The vorticity at which a superconducting ring nucleates in a uniform field

The linearized Ginzburg–Landau operator H = (−i∇ − A)² acts on the continuum ring 2/3 < r < 1, with ∂ψ/∂r = 0 at r = 2/3 and ∂ψ/∂r = −2ψ at r = 1. The field is B = 6, in the hole too, plus a line of 0.25 flux quanta at the centre, so A_φ = 0.25/r + 3r. Which angular factor e^(imφ) has the lowest level E, and what is E?

Bounds are rounded outwards (lower ones down, upper ones up). Gaps come from the printed numbers.

The enclosed flux is Φ = 0.25 + 3r² quanta, and sector m has the potential (m − Φ)²/r². Since 19/12 ≤ Φ ≤ 3.25, any m < 1 or m > 4 has a higher potential everywhere than the nearer of those two, and can't be lowest. Put r = 2/3 + (1/3)x and call the radial function f(x). For f > 0 obeying the boundary conditions, a sector's lowest level lies within the range of Hf/f (Barta). When its numerator and denominator are expanded in x^j(1 − x)^(n − j), with n the larger degree, Hf/f is a weighted mean of the ratios of their coefficients. Numerical solutions suggest separating the sectors at 6.7.

m = 2: Hf = [−(576 + 576x + 144x²)f″ − (288 + 144x)f′ + (25 − 160x + 216x² + 128x³ + 16x⁴)f]/(64 + 64x + 16x²), with f′(1) = −(2/3)f(1) and f′(0) = 0.
  f = 21 − 7x² + x⁴, f′ = −14x + 4x³,
  Hf/f = (8589 + 8736x + 1481x² − 4256x³ − 3455x⁴ − 1056x⁵ + 104x⁶ + 128x⁷ + 16x⁸)/(1344 + 1344x − 112x² − 448x³ − 48x⁴ + 64x⁵ + 16x⁶).
The ratios are 8589/1344 ≈ 6.39, 77448/12096 ≈ 6.40, 303125/46928 ≈ 6.46, 669070/102368 ≈ 6.54, 904470/137152 ≈ 6.59, 758928/115456 ≈ 6.57, 379809/59616 ≈ 6.37, 100818/17280 ≈ 5.83, 10287/2160 ≈ 4.76, all below 6.7.

m = 1: Hf = [−(576 + 576x + 144x²)f″ − (288 + 144x)f′ + (49 + 224x + 312x² + 128x³ + 16x⁴)f]/(64 + 64x + 16x²).
  f = 13 − 6x² + 2x³, f′ = −12x + 6x²,
  Hf/f = (7549 + 6368x − 1422x² − 2174x³ − 1216x⁴ − 144x⁵ + 160x⁶ + 32x⁷)/(832 + 832x − 176x² − 256x³ + 32x⁴ + 32x⁵).
The ratios are 7549/832 ≈ 9.07, 59211/6656 ≈ 8.90, 195315/22288 ≈ 8.76, 350451/40464 ≈ 8.66, 367443/43008 ≈ 8.54, 222993/26784 ≈ 8.33, 71469/9072 ≈ 7.88, 9153/1296 ≈ 7.06, all above 6.7.

m = 3: Hf = [−(576 + 576x + 144x²)f″ − (288 + 144x)f′ + (289 − 544x + 120x² + 128x³ + 16x⁴)f]/(64 + 64x + 16x²).
  f = 75 − 10x² − 14x³ + 6x⁴, f′ = −20x − 42x² + 24x³,
  Hf/f = (33195 + 24864x + 30878x² − 19246x³ − 4474x⁴ − 6224x⁵ − 1232x⁶ + 544x⁷ + 96x⁸)/(4800 + 4800x + 560x² − 1536x³ − 672x⁴ + 160x⁵ + 96x⁶).
The ratios are 33195/4800 ≈ 6.92, 290424/43200 ≈ 6.72, 1134386/168560 ≈ 6.73, 2547086/371424 ≈ 6.86, 3556356/504048 ≈ 7.06, 3130140/430112 ≈ 7.28, 1675566/224784 ≈ 7.45, 490158/65664 ≈ 7.46, 58401/8208 ≈ 7.12, all above 6.7.

m = 4: Hf = [−(576 + 576x + 144x²)f″ − (288 + 144x)f′ + (841 − 928x + 24x² + 128x³ + 16x⁴)f]/(64 + 64x + 16x²).
  f = 4 − x², f′ = −2x,
  Hf/f = (4516 − 1984x − 169x² + 1440x³ + 40x⁴ − 128x⁵ − 16x⁶)/(256 + 256x − 64x³ − 16x⁴).
The ratios are 4516/256 ≈ 17.64, 25112/1792 ≈ 14.01, 57651/5120 ≈ 11.26, 71244/7616 ≈ 9.35, 51246/6192 ≈ 8.28, 20772/2592 ≈ 8.01, 3699/432 ≈ 8.56, all above 6.7.

So the ground state has m = 2. Polynomials fitted to flatten Hf/f about the numerical energies, checked exactly, for it and for m = 3, which lies about 0.820 higher:
degree | E ≥ | E ≤ | m = 3 level ≥ | ≤ | E's gap/splitting | seconds
3 | 6.02 | 6.85 | 6.3 | 8.8 | 1.0 | 0.01
4 | 6.16 | 6.35 | 6.93 | 7.22 | 0.23 | 0.02
6 | 6.24876 | 6.24943 | 7.0667 | 7.0714 | 8.2e-4 | 0.02
8 | 6.249084 | 6.249104 | 7.06891 | 7.06909 | 2.4e-5 | 0.03
11 | 6.249093872 | 6.249093904 | 7.06900200 | 7.06900246 | 3.9e-8 | 0.05

The candidate sectors' lowest levels are about 8.439 (m = 1), 6.249 (m = 2), 7.069 (m = 3) and 10.834 (m = 4).

The lowest sector as B is scaled, with the flux line fixed:
factor | m | lower | upper
0.3 | 1 | 5.9245 | 5.9246
0.55 | 1 | 6.1253 | 6.1254
0.85 | 2 | 6.0934 | 6.0935
1 | 2 | 6.2490 | 6.2491
1.1 | 2 | 6.5066 | 6.5067
So E is lower at factor 0.85 than at 0.55, although the field is stronger.